Magnetization curves of an Ising model on the garnet lattice, with J₁, J₂, J₃, J₄ and J₄′

The infinite garnet lattice has sites (0,2,−3), (−1,0,−2), (3,0,−2), (0,−2,−1), (2,−3,0), (−2,−1,0), (2,1,0), (−2,3,0), (0,2,1), (−3,0,2), (1,0,2), (0,−2,3), repeated with periods (4,4,4), (4,−4,4) and (−4,4,4), with metric R² = x² + y² + z². Each site has a spin σ = ±1, and H = Σ J σᵢσⱼ, counting each pair once, with couplings labelled by symmetry class.

class | R² | example | pairs per site
1 | 6 | (2,1,0) to (0,2,1) | 2
2 | 14 | (−2,−1,0) to (0,2,1) | 4
3 | 16 | (2,−3,0) to (2,1,0) | 1
4 | 20 | (−2,−1,0) to (2,1,0), ends share no class-1 neighbours | 2
4′ | 20 | (2,1,0) to (−2,3,0), ends share 1 class-1 neighbour | 2

Bound the least energy per site E₀ at each magnetization M from 0 to 1, for (J₁, J₂, J₃, J₄, J₄′) = (6, 1, 2, 1, −1), (6, 1, −2, 2, 2) and (6, 3, 1, −2, 1).

With spatial averages M = ⟨σ⟩ and C = ⟨σᵢσⱼ⟩, the energy per site is E = 2J₁C₁ + 4J₂C₂ + J₃C₃ + 2J₄C₄ + 2J₄′C₄′. An inequality that holds in every state of a small cluster can be averaged over all the cluster's symmetry images. That makes it a linear constraint on these moments in any configuration, periodic or not. Below, a, b, c, … are the values on a cluster's sites, in order, and brackets give the classes of their pairs. Coexisting domains of two structures attain the chord between their points (M, E). Kanamori's method proves a chord to be E₀ by writing E minus the chord as a sum of nonnegative terms.

For (6, 1, 2, 1, −1), E = 12C₁ + 4C₂ + 2C₃ + 2C₄ − 2C₄′. A search of periodic cells suggests these structures, with moments (M, C₁, C₂, C₃, C₄, C₄′):
I: σ = −1 only at (3,0,−2), (0,−2,−1), (2,1,0), (−2,3,0), (1,0,2), (0,2,5), with periods (4,4,4), (4,−4,4), (−4,4,4) (12-site cell); (0, −1/3, 1/3, −1, −1, 1); E = −26/3
II: σ = −1 only where 2x + y + z ≡ 1, 3 mod 8 (12-site cell); (1/3, −1/3, 1/3, −1/3, −1/3, 1); E = −6
III: σ = −1 only at (2,1,0), (−2,3,0), with periods (4,4,4), (4,−4,4), (−4,4,4) (12-site cell); (2/3, 1/3, 1/3, 1/3, 1/3, 1); E = 14/3
IV: σ = +1 everywhere; (1, 1, 1, 1, 1, 1); E = 18

On the triangle a (−2,−1,0), b (2,1,0), c (−2,3,0) [ac in class 3; ab in 4; bc in 4′], ⟨(a−b+c)²⟩ = 3 + 2C₃ − 2C₄ − 2C₄′ ≥ 1, as the sum is odd, so L₁ = 1 + C₃ − C₄ − C₄′ ≥ 0.
On the equilateral triangle a (2,1,0), b (0,2,1), c (1,0,2) [all pairs in class 1], (a+b+c)² ≥ 1 gives L₂ = 1 + 3C₁ ≥ 0.
On the rectangle a (−1,0,−2), b (−2,−1,0), c (2,1,0), d (1,0,2) [ab, cd in 1; ac, bd in 2; ad, bc in 4], ⟨(a+b+c+d−1)²⟩ = 5 − 8M + 4C₁ + 4C₂ + 4C₄ ≥ 1, so L₃ = 1 − 2M + C₁ + C₂ + C₄ ≥ 0.
Chord I–II is exact, as E − (8M − 26/3) = 2L₁ + (8/3)L₂ + 4L₃ ≥ 0.
On (−2,−1,0), (2,1,0) [in class 4], L₄ = ⟨(1−a)(1−b)⟩ = 1 − 2M + C₄ ≥ 0.
On (2,1,0), (0,2,1) [in class 1], L₅ = ⟨(1−a)(1−b)⟩ = 1 − 2M + C₁ ≥ 0.
On the octahedron a (−1,0,−2), b (0,−2,−1), c (−2,−1,0), d (2,1,0), e (0,2,1), f (1,0,2) [ab, ac, bc, de, df, ef in 1; ad, ae, bd, bf, ce, cf in 2; af, be, cd in 4], ⟨(a+b+c+d+e+f−3)²⟩ = 15 − 36M + 12C₁ + 12C₂ + 6C₄ ≥ 1, so L₆ = 7 − 18M + 6C₁ + 6C₂ + 3C₄ ≥ 0.
Chord II–III is exact, as E − (32M − 50/3) = 2L₁ + 2L₄ + 8L₅ + (2/3)L₆ ≥ 0.
On (−2,−1,0), (0,2,1) [in class 2], L₇ = ⟨(1−a)(1−b)⟩ = 1 − 2M + C₂ ≥ 0.
Chord III–IV is exact, as E − (40M − 22) = 2L₁ + 4L₄ + 12L₅ + 4L₇ ≥ 0.

So in a field, with energy E − hM, M = 0 for 0 < h < 8, M = 1/3 for 8 < h < 32, M = 2/3 for 32 < h < 40 and M = 1 for h > 40. A linear program at fixed M also bounds E₀, starting from the range that the one-site moment leaves each term alone (Fréchet's inequalities). The table gives its bound at the M of I, II and III as larger clusters are admitted, and the worst gap there, relative to the 26/3 by which I beats a random arrangement with the same M, which has E = 0.

M | 0 | 1/3 | 2/3 | gap
each term alone (Fréchet) | −22 | −26/3 | 14/3 | 154%
plus L on ≤ 3 sites | −14 | −26/3 | 14/3 | 62%
plus L on ≤ 4 sites | −26/3 | −6 | 14/3 | 0
plus L on ≤ 6 sites | −26/3 | −6 | 14/3 | 0

For (6, 1, −2, 2, 2), E = 12C₁ + 4C₂ − 2C₃ + 4C₄ + 4C₄′. The candidates are:
V: σ = −1 only where x + y − z ≡ 1 mod 4 (12-site cell); (0, 0, 0, 1, −1, −1); E = −10
VI: σ = −1 only where y + z ≡ 1 mod 4 (12-site cell); (1/3, 0, 0, 1, −1/3, −1/3); E = −14/3
VII: σ = −1 only where x ≡ 3 mod 4 (12-site cell); (2/3, 1/3, 1/3, 1, 1/3, 1/3); E = 6
IV: M = 1, E = 22

On (2,1,0), (−2,3,0) [in class 4′], L₈ = ⟨(1−a)(1−b)⟩ = 1 − 2M + C₄′ ≥ 0.
On a (3,0,−2), b (2,−3,0), c (2,1,0), d (1,0,2) [ac, cd in 1; ab, bd in 2; bc in 3; ad in 4′], ⟨(a−b+c+d−1)²⟩ = 5 − 4M + 4C₁ − 4C₂ − 2C₃ + 2C₄′ ≥ 1, so L₉ = 2 − 2M + 2C₁ − 2C₂ − C₃ + C₄′ ≥ 0.
On the sites of L₆, ⟨(a+b+c+d+e+f−1)²⟩ = 7 − 12M + 12C₁ + 12C₂ + 6C₄ ≥ 1, so L₁₀ = 1 − 2M + 2C₁ + 2C₂ + C₄ ≥ 0.
Chord V–VI is exact, as E − (16M − 10) = 2L₈ + 2L₉ + 4L₁₀ ≥ 0.
Chord VI–VII is exact, as E − (32M − 46/3) = (4/3)L₆ + 2L₈ + 2L₉ ≥ 0.
Chord VII–IV is exact, as E − (48M − 26) = 4L₄ + 12L₅ + 4L₇ + 4L₈ + 2(1 − C₃) ≥ 0.
So M = 0 for 0 < h < 16, M = 1/3 for 16 < h < 32, M = 2/3 for 32 < h < 48 and M = 1 for h > 48. At M = 0 the linear program's bound, with Fréchet's inequalities always kept, drops from −10 to −38/3 without L₉ and −38/3 without L₁₀. No other single L matters there.

For (6, 3, 1, −2, 1), E = 12C₁ + 12C₂ + C₃ − 4C₄ + 2C₄′. The candidates are:
VIII: σ = −1 only at (0,−2,−1), (−2,−1,0), (2,1,0), (0,2,1), (0,−2,3), (0,2,5), with periods (4,4,4), (4,−4,4), (−4,4,4) (12-site cell); (0, −1/3, −1/3, 1/3, 1, 1/3); E = −11
IX: σ = −1 only where y ≡ 1 mod 2 (12-site cell); (1/3, −1/3, −1/3, 1, 1, 1); E = −9
X: σ = −1 only at (−2,3,0), (2,5,0), with periods (4,4,4), (4,−4,4), (−4,4,4) (12-site cell); (2/3, 1/3, 1/3, 1/3, 1, 1/3); E = 5
IV: M = 1, E = 23

On (−2,−1,0), (0,2,1), (1,0,2) [bc in 1; ab, ac in 2], (a+b+c)² ≥ 1 gives L₁₁ = 1 + C₁ + 2C₂ ≥ 0.
On a (3,0,−2), b (0,−2,−1), c (2,−3,0), d (2,1,0), e (4,−2,1), f (1,0,2) [ad, bc, ce, df in 1; ab, ac, ae, bd, bf, cf, de, ef in 2; cd in 3; af, be in 4′], ⟨(a+b+c+d+e+f−1)²⟩ = 7 − 12M + 8C₁ + 16C₂ + 2C₃ + 4C₄′ ≥ 1, so L₁₂ = 3 − 6M + 4C₁ + 8C₂ + C₃ + 2C₄′ ≥ 0.
Chord VIII–IX is exact, as E − (6M − 11) = 2L₂ + 2L₁₁ + L₁₂ + 4(1 − C₄) ≥ 0.
On the sites of L₁₂, ⟨(a+b+c+d+e+f−3)²⟩ = 15 − 36M + 8C₁ + 16C₂ + 2C₃ + 4C₄′ ≥ 1, so L₁₃ = 7 − 18M + 4C₁ + 8C₂ + C₃ + 2C₄′ ≥ 0.
Chord IX–X is exact, as E − (42M − 23) = 8L₅ + 4L₇ + L₁₃ + 4(1 − C₄) ≥ 0.
Chord X–IV is exact, as E − (54M − 31) = L₁ + 12L₅ + 12L₇ + 3L₈ + 3(1 − C₄) ≥ 0.
So M = 0 for 0 < h < 6, M = 1/3 for 6 < h < 42, M = 2/3 for 42 < h < 54 and M = 1 for h > 54.

The searches whose results were kept took 0.05 s, with candidate clusters and inequalities already listed.